Weighted cluster bounds for the Hubbard model on the stacked kagome lattice at n = 1

Spin-½ electrons move on an infinite three-dimensional lattice with sites A, B and C in each cell. Each cell's bonds, with the far end's cell offset in brackets, are of two types:
  α: A–B, A–C, B–C, B–A(1,0,0), C–A(0,1,0), B–C(1,−1,0), with t = 1
  β (between layers): A–A(0,0,1), B–B(0,0,1), C–C(0,0,1), with t = 0.25
Each site has six bonds.

  H = −Σ_bonds t T_ij + Σ_sites U d_i,

with T_ij = Σ_σ (c†_iσ c_jσ + h.c.), n_i = n_i↑ + n_i↓ and d_i = n_i↑ n_i↓. Here U = 8. There is n = 1 electron per site, and e is the ground-state energy per site. How well do clusters of 2 to 8 sites, and stars, bound e from below?

Bounds are rounded outwards (lower ones down, upper ones up), and levels are rounded down unless marked “about”. Unless stated otherwise, gaps and percentages come from the printed numbers.

Single bonds. Sharing each site's terms equally among its bonds writes H − μ Σ n_i, with μ = 1, as a sum of two-site operators h.
  α, 6 per cell: h = −T_12 + (4/3)(d_1 + d_2) − (1/6)(n_1 + n_2). Its covalent and even ionic singlets form [[−1/3, −2], [−2, 1]]. With N = 0 to 4 electrons the lowest levels are 0, −7/6, 1/3 − (2/3)√10 ≥ −1.7749, −1/6 and 2.
  β, 3 per cell: h = −0.25 T_12 + (4/3)(d_1 + d_2) − (1/6)(n_1 + n_2). Its covalent and even ionic singlets form [[−1/3, −0.5], [−0.5, 1]]. The levels are 0, −5/12, −0.5, 7/12 and 2.
A cell has ⟨Σ n_i⟩ = 3, so e ≥ [6 × (−1.7749) + 3 × (−0.5) + 1 × 3]/3 = −3.0498.

Stars. Give each site its own terms, with μ = 4, and half of each of its bonds. Its neighbours then enter through a single orbital 2, with hopping ½√(Σt²).
  Σt² = 4 × 1² + 2 × 0.25², so h = −√1.03125 T_12 + 8 d_1 − 4 n_1, with lowest levels 0, −2 − 0.125√322 ≥ −4.2431, −2 − 0.25√130 ≥ −4.8505, −2 − 0.125√322 ≥ −4.2431 and 0 for N = 0 to 4.
So e ≥ [3 × (−4.8505) + 4 × 3]/3 = −0.8505.

Upper bounds come from trial states. Uncorrelated sites, filled at random so as to minimize just the on-site terms, have energy 0. A Hartree–Fock state in a doubled cell (local spins up to 0.45, hardly any net spin) gives e ≤ −0.3799. Separate rods holding 16/27 of the bonds, in matrix-product states of bond dimension 120, give e ≤ −0.4192. A gap is the distance from a lower bound to −0.4192, relative to the energy 0.4192 gained over the uncorrelated sites.

Anderson's clusters. Averaging a ground state over the lattice's symmetries keeps its energy and gives equivalent terms equal means. All sites are equivalent. So if a cluster operator h has the same total coefficient, for each type of term, as one cell of H − μ Σ n_i, then 3e − 3μ = ⟨h⟩, which is at least the lowest level λ of h over all sectors of particle number and Sᶻ. Each bound has its own best μ, and a cluster's means refer to a mixture of the lowest states of h with the right density. The table gives the lower bound on e when each total is shared equally, and when the shares are optimized. Sites are named by position, so B100 is site B of cell (1,0,0).
row | sites | shape | bonds | largest sector | equal weights | optimized | gap | seconds
(a) | A000 B000 A001 | path | 1α 1β | 9 | −2.9006 | −2.4962 | 495% | <0.1
(b) | A000 B000 C000 A001 | triangle, one dangling site | 3α 1β | 36 | −1.1628 | −0.9774 | 133% | 0.1
(c) | A000 B000 C000 A001 B001 | triangle, 4-ring | 4α 2β | 100 | −1.2508 | −0.9279 | 121% | 0.2
(d) | A010 B010 C010 B011 C100 | triangle, two dangling sites | 4α 1β | 100 | −1.2772 | −0.8855 | 111% | 0.3
(e) | A000 B000 C000 A001 B001 C001 | two triangles, three 4-rings | 6α 3β | 400 | −0.8912 | −0.8912 | 113% | 0.1
(f) | A010 B010 C010 B011 C100 A110 | two triangles, one dangling site | 6α 1β | 400 | −1.0191 | −0.7559 | 80% | 0.4
(g) | A000 B000 C000 A001 B001 C001 A010 | two triangles, three 4-rings, one dangling site | 7α 3β | 1225 | −0.9960 | −0.8457 | 102% | 2
(h) | B010 A011 B011 C011 B012 C101 A111 | two triangles, two dangling sites | 6α 2β | 1225 | −1.0237 | −0.7210 | 72% | 1
(i) | A010 B010 C010 A011 B011 C011 C100 A110 | three triangles, three 4-rings | 9α 3β | 4900 | −0.8369 | −0.7312 | 74% | 7
(j) | A010 B010 A011 B011 C011 B012 C101 A111 | two triangles, 4-ring, one dangling site | 7α 3β | 4900 | −1.1140 | −0.7193 | 72% | 20
With equal weights (c), (d), (g), (h) and (j) each lose to some smaller cluster. Optimized, (f) with 6 sites beats every equal-weight row. At equal size, optimized (d) beats (c), (f) beats (e), (h) beats (g) and (j) beats (i) despite having fewer bonds.

Number the sites as listed, from 1. Row (a) has bonds α 12, β 13. Its optimized weights, at μ = 4, round to
  h = −6 T_12 − 0.75 T_13 + 15.62 d_1 + 8.38 d_2 − 7.81 n_1 − 4.19 n_2.
With 0, 1, 2, … electrons the lowest levels are about 0.00, −12.30, −19.488, −19.489, −19.488, −12.30, 0.00. The proved minimum gives e ≥ [−19.4887 + 4 × 3]/3 ≥ −2.4963. A separate certificate, not shown, has less rounded coefficients, and its own minimum over all particle numbers gives −2.4962.

Row (d) has bonds α 12 13 23 25, β 24. Its optimized weights, at μ = 4.83, round to
  h = −3.91(T_12 + T_23)/2 − 1.22 T_13 − 0.87 T_25 − 0.75 T_24 + 9.56(d_1 + d_3)/2 + 14 d_2 + 0.02 d_4 + 0.42 d_5 − 6.59(n_1 + n_3)/2 − 7.74 n_2 + 0.01 n_4 − 0.17 n_5.
The levels are about 0.00, −9.43, −15.40, −16.74, −17.144, −17.148, −17.152, −16.98, −15.18, −12.48, −4.98. The proved minimum gives e ≥ [−17.1524 + 4.83 × 3]/3 ≥ −0.8875. A separate certificate with less rounded coefficients gives −0.8855.

Row (f) has bonds α 12 13 23 25 26 56, β 24. Its optimized weights, at μ = 4.33, round to
  h = −5.21(T_12 + T_23 + T_25 + T_26)/4 − 0.79(T_13 + T_56)/2 − 0.75 T_24 + 8.57(d_1 + d_3 + d_5 + d_6)/4 + 15.53 d_2 − 0.1 d_4 − 4.95(n_1 + n_3 + n_5 + n_6)/4 − 8.1 n_2 + 0.06 n_4.
The levels are about 0.00, −9.07, −12.42, −13.88, −15.03, −15.249, −15.263, −15.268, −14.97, −13.80, −12.64, −10.34, −1.98. The proved minimum gives e ≥ [−15.2677 + 4.33 × 3]/3 ≥ −0.7593. A separate certificate with less rounded coefficients gives −0.7559.

Row (h) has bonds α 23 24 34 36 37 67, β 13 35. In its certificate, at μ = 4.33, h is the sum over rows of the coefficient times the average of the operators.
operators | equal share | mean at equal shares (uncertified) | optimized coefficient, rounded
T_ij on α bonds, total −6:
  T_23, T_34, T_36, T_37 | 2/3 | 0.45 | −5.16
  T_24, T_67 | 1/3 | 1.45 | −0.84
d_i, total 24:
  d_1, d_5 | 2/7 | 0.06 | 0
  d_2, d_4, d_6, d_7 | 4/7 | 0.08 | 9.07
  d_3 | 1/7 | 0.16 | 14.93
n_i, total −12.99:
  n_1, n_5 | 2/7 | 1.05 | 0
  n_2, n_4, n_6, n_7 | 4/7 | 0.95 | −5.17
  n_3 | 1/7 | 1.09 | −7.82
The terms that leave no choice add −0.75(T_13 + T_35)/2.
The levels are about 0.00, −8.79, −12.19, −13.72, −14.92, −15.125, −15.153, −15.153, −15.153, −15.144, −14.82, −13.56, −12.31, −10.01, −1.98. The proved minimum gives e ≥ [−15.1529 + 4.33 × 3]/3 ≥ −0.7210. Equal weights let ⟨T_24⟩ exceed ⟨T_23⟩ by 1.00, and the optimum brings both to about 0.68.

Reweighting (h) gains 0.3027, or 50% of its gap at equal weights. By the unrounded bounds of separate runs, reweighting only d_i gives 7% of that gain, only n_i gives 2% and only T_ij gives 2%. Reweighting all but d_i gives 4%, all but n_i gives 28% and all but T_ij gives 57%.

The gap 0.3018 of (h) splits among the terms of H by the difference of their uncertified means:
term | coefficient per site | mean in the bound | in the best trial state | part of the gap
T_ij on α bonds | −2 | 0.6833 | 0.4074 | 0.552
T_ij on β bonds | −0.25 | 0.2887 | 0.0000 | 0.072
d_i | 8 | 0.0897 | 0.0494 | −0.322

Result: −0.7193 ≤ e ≤ −0.4192, a gap of 72%. The lower bound comes from row (j), by a separate certificate that is not shown. The best mean-field energy found, −0.3799, is too high by 0.0393 to 0.3394.